Raising a 2-RDM bound without knowing the answer: 7 electrons in 6 orbitals of the radical [CH]=C=C=O with its C2–C3 bond stretched to 2.10 Å

The radical C₃HO (SMILES [CH]=C=C=O, with its heavy atoms numbered from the left), with its C2–C3 bond stretched from 1.30 to 2.10 Å. It lies in the xy plane. Bond lengths in Å: C3–O 1.17. We keep 7 electrons in 6 atom-centred combinations of ROHF/cc-pVDZ orbitals of the doublet, and freeze the other 20. They are 1 = sp(C2→C3), 2 = sp(C3→C2), 3 = p(C3), 4 = p(O), 5 = pz(C3), 6 = pz(O).

H = Σ h_pq E_pq + ½ Σ (pq|rs)(E_pq E_rs − δ_qr E_ps), where E_pq = a_p†a_q + b_p†b_q, and a and b annihilate up and down electrons. Our bounds are for this finite model, defined by these rounded integrals, with h_pq = h_qp, (pq|rs) = (qp|rs) = (rs|pq) and all others zero. All energies are in millihartree.
h11 = −2102, h22 = −3068, h33 = −2921, h44 = −3308, h55 = −2919, h66 = −3308, h12 = −157, h13 = −2, h14 = 4, h23 = −24, h24 = 3, h34 = −147, h56 = −147
(11|11) = 659, (11|22) = 343, (11|33) = 281, (11|44) = 184, (11|55) = 280, (11|66) = 184, (22|22) = 670, (22|33) = 584, (22|44) = 325, (22|55) = 584, (22|66) = 325, (33|33) = 642, (33|44) = 387, (33|55) = 574, (33|66) = 377, (44|44) = 830, (44|55) = 377, (44|66) = 747, (55|55) = 640, (55|66) = 387, (66|66) = 831
(12|12) = 6, (13|13) = 1, (14|14) = 1, (15|15) = 1, (16|16) = 1, (23|23) = 97, (24|24) = 3, (25|25) = 97, (26|26) = 3, (34|34) = 7, (35|35) = 33, (36|36) = 1, (45|45) = 1, (46|46) = 42, (56|56) = 7
(11|12) = 2, (11|13) = −1, (11|14) = 2, (11|23) = 14, (11|24) = −3, (11|34) = −7, (11|56) = −7, (22|12) = 17, (22|13) = −3, (22|14) = −1, (22|23) = 5, (22|24) = −2, (22|34) = −14, (22|56) = −14, (33|12) = 3, (33|13) = −7, (33|14) = −1, (33|23) = 5, (33|24) = −1, (33|34) = −2, (33|56) = −2, (44|12) = −7, (44|13) = −5, (44|14) = 2, (44|23) = 3, (44|24) = −1, (44|34) = −11, (44|56) = −10, (55|12) = 3, (55|13) = −6, (55|14) = −1, (55|23) = 5, (55|24) = −1, (55|34) = −2, (55|56) = −2, (66|12) = −7, (66|13) = −5, (66|14) = 2, (66|23) = 2, (66|24) = −1, (66|34) = −10, (66|56) = −11
(12|13) = 1, (12|34) = −1, (12|56) = −1, (13|23) = −2, (14|24) = −1, (15|25) = −2, (16|26) = −1, (23|24) = −10, (25|26) = −10, (34|56) = 5, (35|46) = 5, (36|45) = 1, (36|46) = −1, (45|46) = −1

We want a good lower bound on the energy E of the lowest doublet, and will compare with a trial state only at the end. The variational 2-RDM (two-electron reduced density matrix) lower bound, or bootstrap, is a semidefinite program. Its unknowns are the one- and two-body moments (expectation values), and it minimizes ⟨H⟩ under conditions that the true state meets. The moments that it finds, the minimizer, need not be those of any state. They can be taken real, and averaged over spin rotations and the changes of orbitals' signs that leave H unchanged. For an open shell, averaging over rotations makes the program smaller but the bound weaker. We start with the sum rules ⟨N⟩ = 7, ⟨E_pq N⟩ = 7⟨E_pq⟩ and ⟨S²⟩ = ¾, and with ⟨O†O⟩ ≥ 0 for every O that removes two electrons (the P condition), adds two (Q) or moves one (G). At each step we try further conditions, going on to larger ones, up to a limit, if none gains much. We shortlist them by their results, and from that list keep the cheapest that gains at least nine tenths as much as the best.

For orbital 1, say, α1 = a1†a1, β1 = b1†b1, α1′ = 1 − α1, n1 = E11, m1 = 2 − n1, q1 = n1 − 1, S1 is its spin, and z1 and s1 project on zero and single occupation. Numbers are computed in floating point unless they are called proved. Proved bounds are rounded outwards. Unproved energies and gains can be off by 1 in their last digit, as we round them so that they add up. Working uses the printed numbers, an expectation value given without working uses the unrounded moments, and a 0 may be a small number rounded.

Step 1. P, Q and G give −13071.575. We show a few of the moments, rounded, in units of 10⁻⁴.
moment | meaning | minimizer
q4 | excess electrons in p(O) | 4558
q6 | excess electrons in pz(O) | 4392
q5 | excess electrons in pz(C3) | −4114
q5q6 | excess electrons in pz(C3) times excess electrons in pz(O) | −4928
q3q4 | excess electrons in p(C3) times excess electrons in p(O) | −4823
q1m2 | excess electrons in sp(C2→C3) times holes in sp(C3→C2) | 2016
S5·S6 | spin correlation of pz(C3) and pz(O) | −3596
S3·S4 | spin correlation of p(C3) and p(O) | −3443
S1·S2 | spin correlation of sp(C2→C3) and sp(C3→C2) | −339
E34E65 | electrons from p(O) to p(C3) and from pz(C3) to pz(O) | 8659
E65 | an electron from pz(C3) to pz(O) | 8130
E43 | an electron from p(C3) to p(O) | 7972

Erdahl's T1 condition is ⟨O†O + OO†⟩ ≥ 0 for any sum O of products of three annihilators. The three-body terms cancel. T2 is like T1, but for products of a creator followed by two annihilators. The negative eigenvalues of the whole T1 matrix, over spin orbitals, add up to −3525 in those units, with most weight on products of the orbitals 235 (8%), 112 (6%), 256 (6%) and 334 (5%). Those of T2 add up to −19296, led by 2†34 (3%), 2†12 (3%), 3†25 (3%) and 4†25 (2%).

To find the numbered tests, we scan thousands of simple inequalities at the minimizer, and pick a few that it breaks, favouring short ones with a large estimated gain.

(1) This tests the amplitude for moving an electron from sp(C3→C2) to sp(C2→C3) with the T1 operators u = a1b1a2, v = a1a2b2 and w = a1a3b3, writing (u,v) for ⟨u†v + vu†⟩.
(u,u) = ⟨α1β1α2 + α1′β1′α2′⟩ = ⟨½ + ½ q1 − ½ s1 − ½ q1m2⟩ = 5000 + ½(1698) − ½(8177) − ½(2016) = 752.5
(v,v) = ⟨α1α2β2 + α1′α2′β2′⟩ = ⟨½ + ½ q1 − ½ m2 + z2 − ½ q1m2⟩ = 5000 + ½(1698) − ½(2561) + 296 − ½(2016) = 3856.5
(w,w) = ⟨α1α3β3 + α1′α3′β3′⟩ = ⟨½ − ½ s3 + ½ q1q3⟩ = 5000 − ½(4989) + ½(−606) = 2202.5
(u,v) = ⟨−b1†b2α1 + b1†b2α2′⟩ = ⟨−½ E12n1 + ½ E12m2⟩ = −½(3793) + ½(177) = −1808
(u,w) = ⟨−a3†b3†b1a2⟩ = ⟨−½ E31E32⟩ = −½(−130) = 65
(v,w) = ⟨a3†b3†b2a2⟩ = ⟨½ E32²⟩ = ½(−1465) = −732.5
For O = 8u + 4v + w, (O,O) = 64(752.5) + 16(3856.5) + 2202.5 + 64(−1808) + 16(65) + 8(−732.5) = −8465.5, which is impossible.

T2′ extends T2 by letting each of its two squares add its own single annihilators, on any of the same orbitals, to O.
(2) This tests the amplitude for moving a pair from sp(C3→C2) to pz(C3) with the T2′ operators u = q5a2, v = q6a2 and w = E25a5.
(u,u) = ⟨1 − s5⟩ = 10000 − 4915 = 5085
(v,v) = ⟨1 − s6⟩ = 10000 − 4962 = 5038
(w,w) = ⟨½ − ½ q5 − ½ s5 + ½ m2q5⟩ = 5000 − ½(−4114) − ½(4915) + ½(−364) = 4417.5
(u,v) = ⟨q5q6⟩ = −4928
(u,w) = ⟨−E52²⟩ = 1523
(v,w) = 0
For O = 3u + 3v − w, (O,O) = 9(5085) + 9(5038) + 4417.5 + 18(−4928) − 6(1523) − 6(0) = −2317.5, which is impossible.

Braces limit O to some orbitals. Three sets in braces give the orbitals for each of O's three factors.
A condition's cost is its number of Lagrange multipliers: one for an equation or inequality, and r(r + 1)/2 for each spin block with r rows, which makes 2034 for P, Q and G. Its least eigenvalue is that of its matrix at the current minimizer, in the moments' units, with a row for each distinct product of operators. Its gain is the rise in the bound when we add it and solve again.
To search for good orbitals for a type of condition, we estimate the gains of many choices, solve with up to three of the most promising, and list the best. Other candidates may just take the orbitals of a numbered test. In all we solve with 13 conditions, and list 7.
condition | cost | least eigenvalue | gain
(2) alone | 1 | – | 0.342
(1) with any coefficients | 6 | −106 | 1.396
T2 on {1,2,3}†{1}{2} | 27 | −88 | 1.407
T1 on {1,2,3} | 37 | −112 | 1.584
T2′ on {1,2}†{2}{1,3} | 115 | −94 | 1.587
(2) for every choice of orbitals | 120 | – | 0.342
T1 on {5,6}{1,2,5}{1,2,5} | 130 | −145 | 1.978
We keep T1 on {5,6}{1,2,5}{1,2,5}, and the bound rises to −13069.597.

Step 2. From here on we mostly pick moments that have changed a lot, or that a test below depends on.
moment | meaning | last minimizer | minimizer
q3q5 | excess electrons in p(C3) times excess electrons in pz(C3) | 882 | 782
S1·S3 | spin correlation of sp(C2→C3) and p(C3) | −206 | −86
S1·S5 | spin correlation of sp(C2→C3) and pz(C3) | −34 | −120
E43 | an electron from p(C3) to p(O) | 7972 | 8023
E12m2 | an electron from sp(C3→C2) to sp(C2→C3), times holes in sp(C3→C2) | 177 | 146

The negative eigenvalues of T1 add up to −2967, led by 235 (12%), 112 (7%), 234 (6%) and 245 (4%). Those of T2 add up to −16241, led by 2†34 (3%), 2†12 (3%), 4†25 (2%) and 1†34 (2%).

(3) This tests the amplitude for moving an electron from sp(C3→C2) to sp(C2→C3) with the T1 operators u = a1b1a2, v = a1a2b2 and w = a1a5b5.
(u,u) = ⟨α1β1α2 + α1′β1′α2′⟩ = ⟨½ + ½ q1 − ½ s1 − ½ q1m2⟩ = 751
(v,v) = ⟨α1α2β2 + α1′α2′β2′⟩ = ⟨½ + ½ q1 − ½ m2 + z2 − ½ q1m2⟩ = 3894
(w,w) = ⟨α1α5β5 + α1′α5′β5′⟩ = ⟨½ − ½ s5 + ½ q1q5⟩ = 2314
(u,v) = ⟨−b1†b2α1 + b1†b2α2′⟩ = ⟨−½ E12n1 + ½ E12m2⟩ = −1805
(u,w) = ⟨−a5†b5†b1a2⟩ = ⟨−½ E51E52⟩ = 71
(v,w) = ⟨a5†b5†b2a2⟩ = ⟨½ E52²⟩ = −736
For O = 11u + 5v + w, (O,O) = 121(751) + 25(3894) + 2314 + 110(−1805) + 22(71) + 10(−736) = −13813, which is impossible.

(4) An odd number of electrons in p(C3), p(O), pz(C3) and pz(O) leaves a net spin. With Y = q3 + q4 + q5 + q6 − 1 and T = S3 + S4 − S5 − S6, Y + 2Tz is odd, so its square is at least 1, and averaging over rotations gives 3Y² + 4T² ≥ 3.
⟨Y²⟩ = ⟨5 − 2 q3 − 2 q4 − 2 q5 − 2 q6 − s3 − s4 − s5 − s6 + 2 q3q4 + 2 q3q5 + 2 q3q6 + 2 q4q5 + 2 q4q6 + 2 q5q6⟩ = 9288
⟨T²⟩ = ⟨¾ s3 + ¾ s4 + ¾ s5 + ¾ s6 + 2 S3·S4 − 2 S3·S5 − 2 S3·S6 − 2 S4·S5 − 2 S4·S6 + 2 S5·S6⟩ = 292
⟨3Y² + 4T² − 3⟩ = 3(9288) + 4(292) − 30000 = −968, which is impossible.

We can ask that a few orbitals have a positive reduced density matrix, with only the electron numbers and spins that the other orbitals can complete. Its higher moments are new unknowns, shared with any other condition on those orbitals. A density matrix has a row for each allowed state. Higher moments are chosen to make the least eigenvalue as large as possible, even where kept conditions share them.
We solve with 18 conditions, and list 9.
condition | cost | least eigenvalue | gain
(4) alone | 1 | – | 0.300
(3) alone | 1 | – | 1.126
T1 on {1,2,3} | 37 | −107 | 1.369
T2′ on {1,2} | 81 | −60 | 0.625
density matrix of {1,2,3} | 104 | −11 | 4.053
density matrix of {1,2,5} | 104 | −8.8 | 3.250
T2′ on {1,2}†{2}{1,3} | 115 | −77 | 0.983
T2′ on {1,2,3}†{4}{2,3} | 231 | −97 | 1.548
T2 on {1,2,3}†{1,2}{1,3} | 276 | −100 | 1.996
We keep the density matrix of {1,2,3}, and the bound rises to −13065.544.

Step 3.
moment | meaning | last minimizer | minimizer
q1q3 | excess electrons in sp(C2→C3) times excess electrons in p(C3) | −516 | −708
q1q4 | excess electrons in sp(C2→C3) times excess electrons in p(O) | 661 | 752
S1·S3 | spin correlation of sp(C2→C3) and p(C3) | −86 | 189
S1·S4 | spin correlation of sp(C2→C3) and p(O) | 44 | −177
E43 | an electron from p(C3) to p(O) | 8023 | 8104

The negative eigenvalues of T1 add up to −2227, led by 235 (9%), 134 (7%), 234 (6%) and 245 (5%). Those of T2 add up to −12839, led by 5†56 (3%), 2†34 (3%), 3†34 (2%) and 2†56 (2%).

(5) This tests the amplitude for moving an electron from sp(C2→C3) to p(C3) with the T2 operators u = E13a4, v = E14a3, w = E12a3 and x = n1a4.
(u,u) = ⟨½ − ½ q1q3 − ½ q1q4 + ½ q3q4 − 2 S1·S3⟩ = 2141
(v,v) = ⟨½ − ½ q1q3 − ½ q1q4 + ½ q3q4 − 2 S1·S4⟩ = 2872
(w,w) = ⟨½ − ½ q1 + ½ q3 + ½ q1m2 − ½ q1q3 − ½ m2q3 − 2 S1·S2⟩ = 3844
(x,x) = ⟨2 + 2 q1 − s1⟩ = 15514
(u,v) = ⟨−¼ + ¼ q1q3 + ¼ q1q4 − ¼ q3q4 + S1·S3 + S1·S4 − S3·S4⟩ = 2289
(u,w) = ⟨−½ E12E41 + ½ E32E43⟩ = 298
(u,x) = ⟨(3/2) E31 − E31m1 + ½ E31q4⟩ = 1604
(v,w) = ⟨½ E42 + ½ E42q3 + E12E41⟩ = −966
(v,x) = ⟨−½ E31 + ½ E31m1 + ½ E41E34⟩ = −1077
(w,x) = ⟨½ E12E43⟩ = 1507
For O = 8u − 7v − 2w − x, (O,O) = 64(2141) + 49(2872) + 4(3844) + 15514 − 112(2289) − 32(298) − 16(1604) + 28(−966) + 14(−1077) + 4(1507) = −19024, which is impossible.

(6) This tests the amplitude for moving an electron from p(C3) to p(O) with the T1 operators u = b2a3a4, v = b1a3a4, w = a2b3a4 and x = a2a4b4.
(u,u) = ⟨β2α3α4 + β2′α3′α4′⟩ = ⟨¼ + ¼ q3 + ¼ q4 − ¼ m2q3 − ¼ m2q4 + ¼ q3q4 − ⅓ S2·S3 − ⅓ S2·S4 + ⅓ S3·S4⟩ = 38
(v,v) = ⟨β1α3α4 + β1′α3′α4′⟩ = ⟨¼ + ¼ q1q3 + ¼ q1q4 + ¼ q3q4 − ⅓ S1·S3 − ⅓ S1·S4 + ⅓ S3·S4⟩ = 99
(w,w) = ⟨α2β3α4 + α2′β3′α4′⟩ = ⟨¼ + ¼ q3 + ¼ q4 − ¼ m2q3 − ¼ m2q4 + ¼ q3q4 − ⅓ S2·S3 + ⅓ S2·S4 − ⅓ S3·S4⟩ = 2309
(x,x) = ⟨α2α4β4 + α2′α4′β4′⟩ = ⟨½ + ½ q4 − ½ s4 − ½ m2q4⟩ = 4341
(u,v) = ⟨−b1†b2 + b1†b2α3 + b1†b2α4⟩ = ⟨⅙ E12 + ⅓ E12q3 + ⅓ E12q4 + ⅙ E32E13 + ⅙ E42E14⟩ = 109
(u,w) = ⟨−a2†b3†b2a3⟩ = ⟨⅔ S2·S3⟩ = 122
(u,x) = ⟨a2†b4†b2a3⟩ = ⟨−⅙ E43m2 + ⅓ E42E23⟩ = −14
(v,w) = ⟨−a3†b1†b3a2⟩ = ⟨−⅙ E12 − ⅙ E12q3 − ⅓ E32E13⟩ = −141
(v,x) = ⟨a3†b1†b4a2⟩ = ⟨⅙ E12E34 + ⅓ E32E14⟩ = 97
(w,x) = ⟨b4†b3α2′ − b4†b3α4⟩ = ⟨−½ E43n4 + ⅓ E43m2 − ⅙ E42E23⟩ = −2881
For O = 6u − 5v − 2w − x, (O,O) = 36(38) + 25(99) + 4(2309) + 4341 − 60(109) − 24(122) − 12(−14) + 20(−141) + 10(97) + 4(−2881) = −5254, which is impossible.

We solve with 25 conditions, and list 12.
condition | cost | least eigenvalue | gain
(5) with any coefficients | 10 | −163 | 0.145
T1 on {4}{1,2}{3,4} | 24 | −124 | 0.729
T2 on {1}†{1,3}{2,4} | 46 | −71 | 0.229
T2′ on {5,6} | 81 | −15 | 0.023
density matrix of {1,2,5} | 104 | −5.7 | 1.410
T2′ on {5,6}†{2}{5,6} | 115 | −65 | 0.532
T1 on {1,2,4}{1,2,4}{2,3,4} | 163 | −145 | 1.462
T1 on {1,2,3,4} | 220 | −148 | 1.577
T2 on {1,2,3}†{1,3}{2,4} | 378 | −122 | 1.070
T2 on {1,2,3}†{1,4}{1,2,3,4} | 786 | −126 | 1.287
T1 on {2,3,4,5,6} | 875 | −115 | 2.561
T1 on {1,3,5}{1,2,3,5}{2,3,4,5,6} | 1411 | −147 | 3.635
We keep T1 on {1,3,5}{1,2,3,5}{2,3,4,5,6}, and the bound rises to −13061.909.

Step 4.
moment | meaning | last minimizer | minimizer
S1·S3 | spin correlation of sp(C2→C3) and p(C3) | 189 | 8
S1·S4 | spin correlation of sp(C2→C3) and p(O) | −177 | −36
S1·S5 | spin correlation of sp(C2→C3) and pz(C3) | −109 | 25
E43 | an electron from p(C3) to p(O) | 8104 | 8136
E65 | an electron from pz(C3) to pz(O) | 8205 | 8252

The negative eigenvalues of T1 add up to −756, led by 344 (9%), 566 (8%), 234 (7%) and 235 (7%). Those of T2 add up to −5405, led by 5†56 (3%), 2†34 (3%), 2†36 (3%) and 2†56 (2%).

Doublet or quartet limits O to that spin.
We solve with 19 conditions, and list 9.
condition | cost | least eigenvalue | gain
T2′ on {1,2} | 81 | 18 | 0.000
T2 on {1,2,5}†{1,6}{2,5} | 378 | −31 | 0.139
density matrix of {2,4,5,6} | 846 | −1.6 | 2.402
T1 on {2,3,4,5,6} | 875 | −72 | 0.820
T2′ on {4,5,6}†{3,4,5,6}{3,4,5,6} | 1767 | −32 | 0.309
T1 on {2,5,6}{1,3,4,6}{2,3,4,5} | 1786 | −69 | 1.802
all of T1 | 2695 | −90 | 2.503
quartet T2 | 4095 | −72 | 2.377
T2′ on {1,3,4,5,6}†{3,4,5,6}{3,4,5,6} | 4560 | −46 | 0.798
We keep the density matrix of {2,4,5,6}, and the bound rises to −13059.507.

Step 5.
moment | meaning | last minimizer | minimizer
q3q4 | excess electrons in p(C3) times excess electrons in p(O) | −4942 | −4960
S1·S3 | spin correlation of sp(C2→C3) and p(C3) | 8 | 73
S1·S4 | spin correlation of sp(C2→C3) and p(O) | −36 | −124
E43 | an electron from p(C3) to p(O) | 8136 | 8180
E43n4 | an electron from p(C3) to p(O), times electrons in p(O) | 6447 | 6486

The negative eigenvalues of T1 add up to −532, led by 344 (11%), 234 (9%), 235 (8%) and 236 (6%). Those of T2 add up to −3732, led by 2†34 (6%), 3†34 (5%), 4†26 (3%) and 3†23 (3%).

(7) This tests the amplitude for moving a pair from sp(C3→C2) to p(C3) with the T1 operators u = a3b3a4, v = a3a4b4 and w = a2b2a4.
(u,u) = ⟨α3β3α4 + α3′β3′α4′⟩ = ⟨½ − ½ s3 + ½ q3q4⟩ = 103
(v,v) = ⟨α3α4β4 + α3′α4′β4′⟩ = ⟨½ − ½ s4 + ½ q3q4⟩ = 105
(w,w) = ⟨α2β2α4 + α2′β2′α4′⟩ = ⟨½ − ½ m2 + ½ q4 + z2 − ½ m2q4⟩ = 5863
(u,v) = ⟨b4†b3 − b4†b3α3 − b4†b3α4⟩ = ⟨−½ E43n4 + ½ E43m3⟩ = −54
(u,w) = ⟨a3†b3†b2a2⟩ = ⟨½ E32²⟩ = −547
(v,w) = ⟨−a3†b4†b2a2⟩ = ⟨−½ E32E42⟩ = −372
For O = 7u + 6v + w, (O,O) = 49(103) + 36(105) + 5863 + 84(−54) + 14(−547) + 12(−372) = −1968, which is impossible.

We solve with 9 conditions, and list 5.
condition | cost | least eigenvalue | gain
(7) alone | 1 | – | 0.055
T1 on {4}{2,3}{2,3,4} | 22 | −30 | 0.095
T1 on {1,2,3,4,5} | 875 | −52 | 0.321
all of T1 | 2695 | −61 | 1.096
T2′ on {1,2,3,4} | 2928 | −90 | 1.420
We keep T2′ on {1,2,3,4}, and the bound rises to −13058.087.

Step 6.
moment | meaning | last minimizer | minimizer
S1·S5 | spin correlation of sp(C2→C3) and pz(C3) | 65 | 86
S1·S6 | spin correlation of sp(C2→C3) and pz(O) | −15 | −73
S3·S5 | spin correlation of p(C3) and pz(C3) | 157 | 181
E12 | an electron from sp(C3→C2) to sp(C2→C3) | 3898 | 3918
E65 | an electron from pz(C3) to pz(O) | 8247 | 8253

The negative eigenvalues of T1 add up to −277, led by 235 (8%), 556 (5%), 116 (5%) and 566 (4%). Those of T2 add up to −1645, led by 6†56 (3%), 4†26 (3%), 4†34 (3%) and 2†26 (2%).

We solve with 6 conditions, and list 3.
condition | cost | least eigenvalue | gain
T2′ on {3,4,6} | 606 | −2.0 | 0.020
density matrix of {2,3,4,6} | 846 | −0.55 | 1.363
all of T1 | 2695 | −26 | 0.392
We keep the density matrix of {2,3,4,6}, and the bound rises to −13056.724.

We stop here, as the conditions' gains have become small next to their total so far.

How much is still missing? The bound has risen by 14.851, while the sum of T2's negative eigenvalues, in units of 10⁻³, has gone from −1930 to −144. But that sum can't see what T2 itself misses, so a small one doesn't mean a small gap. To know, we need an upper bound.
A configuration lists the number of electrons in each orbital. The upper bound comes from a trial state, here the lowest doublet eigenvector, at −13054.772. Its main configurations, with their weights rounded down, are 120211 23.4%, 121102 23.2%, 120202 13.8%, 121111 13.6%, 210211 4.8%, 211102 4.7%. So the gap was 16.803 and is now 1.952, with 88% of it closed.

These six additions cost 6265. Leaving out each addition in turn would lose 0.003, 0.446, 0.412, 3.338, 0.406 and 1.363. For comparison, P, Q and G would leave 5.449 with all of T1 at a cost of 2695, or 1.041 with all of T2′ at a cost of 30201.

For the member of the multiplet with Sz = S, which S₊ annihilates, instead of the average over rotations, P, Q and G alone would cost 5772 and leave an energy gap of 9.592.

For the conditions that we kept, the Lagrange multipliers write H as a constant plus terms with nonnegative expectation values (a sum-of-squares certificate, too long to print). Rounding them and the trial state, checking in exact arithmetic and rounding the result outwards proves −13056.725 ≤ E ≤ −13054.771.
Evaluating the certificate in the trial state shows where the remaining gap is, rounded so as to add up: 0.018 in P, 0.125 in Q, 0.279 in G, 0.012 in T1 on {5,6}{1,2,5}{1,2,5}, 0.311 in the density matrix of {1,2,3}, 0.430 in T1 on {1,3,5}{1,2,3,5}{2,3,4,5,6}, 0.399 in the density matrix of {2,4,5,6}, 0.292 in T2′ on {1,2,3,4} and 0.086 in the density matrix of {2,3,4,6}.